28 + 1 unequal charges on the sphere S⁴ with the Coulomb repulsion 1/r

29 classical particles lie on the unit sphere in ℝ⁵: 28 of kind A with charge q = 1 and 1 of kind B with charge q = 3. A pair at chord distance r has the energy qq′ times 1/r. Enclose the lowest total energy E₀.

Bounds are rounded outwards (lower ones down, upper ones up). Unless stated otherwise, gaps come from the printed bounds.

With t = x·y = 1 − r²/2, two unit charges have f(t) = 1/(2 − 2t)^(1/2). The zonal polynomials of S⁴ are P₁ = t, P₂ = (5t² − 1)/4, P₃ = (7t³ − 3t)/4, P₄ = (21t⁴ − 14t² + 1)/8, … By the addition theorem, Σ_ij z_i z_j P_k(t_ij) ≥ 0 for any weights z.

First take z = q. Then any h = Σ c_k P_k ≤ f with c₁, c₂, … ≥ 0 gives E₀ ≥ [961c₀ − 37h(1)]/2, as Σq = 31 and Σq² = 37. That is the Delsarte–Yudin problem for M = 961/37 ≈ 25.973 equal particles. If their low multipoles vanished, a particle's partners would have Σ t^j = M⟨t^j⟩ − 1, with the uniform average ⟨t^j⟩, that is −1, 4.1946, −1, 1.2263, −1, … The best h of degree m touches f at the nodes t of their Gauss or Radau rule, with weights w, and proves 18.5 Σ w f. The table uses the unrounded t and w.
m | t (w) | f(t) | lower bound
1 | −0.040 (24.97) | 0.6934 | 320.3
2 | −1 (3.82), 0.133 (21.15) | 0.5000, 0.7595 | 332.56
3 | −0.512 (10.67), 0.312 (14.31) | 0.5750, 0.8526 | 339.11
4 | −1 (0.71), −0.416 (11.37), 0.344 (12.9) | 0.5000, 0.5943, 0.8728 | 339.78

A single h touches f at the same t for all pairs, whatever their charges. Instead give pairs of the kinds a and b their own h_ab = c_ab + Σ G_k[a, b] P_k ≤ f. If the matrices G_k are positive semidefinite, each multipole term T_k = ½ Σ_ij q_i q_j G_k[a_i, a_j] P_k(t_ij) is nonnegative, and E is a constant plus Σ_pairs qq′(f − h_ab) + Σ T_k. A certificate of degree 4, checked in interval arithmetic, is
h_AA = 0.77519 + 0.4714 P₁ + 0.3087 P₂ + 0.1644 P₃ + 0.0519 P₄
h_AB = 0.76112 + 0.4193 P₁ + 0.221 P₂ + 0.0766 P₃ + 0.0015 P₄
The lone B has no pair of its own, and G_k[B, B] = 0.373, 0.1583, 0.0357, 0.0001. The G_k pass an exact positivity test, with determinants 2.0×10⁻⁵, 2.6×10⁻⁵, 1.5×10⁻⁶, 2.9×10⁻⁶. The constant is qq′c_ab for each pair, less ½q² Σ_k G_k[a, a] for each particle:
E₀ ≥ 378 × 0.77519 + 84 × 0.76112 − 14 × 0.9964 − 4.5 × 0.5671 = 340.45435.

Semidefinite programs give the best certificates. The middle columns are the dual optimum's nearest shell with at least 0.05 partners, as t (partners), and are uncertified.
degree | A around A | A around B | lower bound | seconds
1 | −0.027 (27) | −0.097 (28) | 320.4 | 0.07
2 | 0.154 (22.77) | 0.036 (24.38) | 332.73 | 0.1
4 | 0.389 (13.03) | 0.163 (18.48) | 340.464 | 0.2
5 | 0.389 (12.97) | 0.188 (17.26) | 340.516 | 0.2
9 | 0.389 (12.97) | 0.188 (17.26) | 340.516 | 0.4
16 | 0.389 (12.97) | 0.188 (17.26) | 340.516 | 0.7

The best of 800 numerical descents has its nearest pairs in these ranges (up to four in a row).
pairs | t (partners) | energy of all such pairs
A around A | 0.46 to 0.34 (11.14), 0.2 (0.43), −0.04 (1.14), −0.11 to −0.15 (4.07) | 282.135
A around B | 0.16 (12), 0.07 (8), −0.61 to −0.66 (8) | 58.679
So 340.516 ≤ E₀ ≤ 340.814. Relative to the correlation energy (the 28.79 saved over random positions), the gap is 3.6% with a single h of degree 4, and with matrices 71% at degree 1, 28% at 2, 1.2% at 4, 1.0% at 5, 1.0% at 9 and 1.0% at 16.

From unrounded values, the last gap comes from f − h on AA pairs (38%), T₅ (30%), T₃ (13%), T₄ (9%) and other terms, each no larger (10% in all). In the degree-16 certificate, the top eigenvectors of G₁, G₂, …, times the charges, weight a B 2.65, 2.08, 1.25, 0.05, −1.72 times as much as an A, against the charge ratio 3.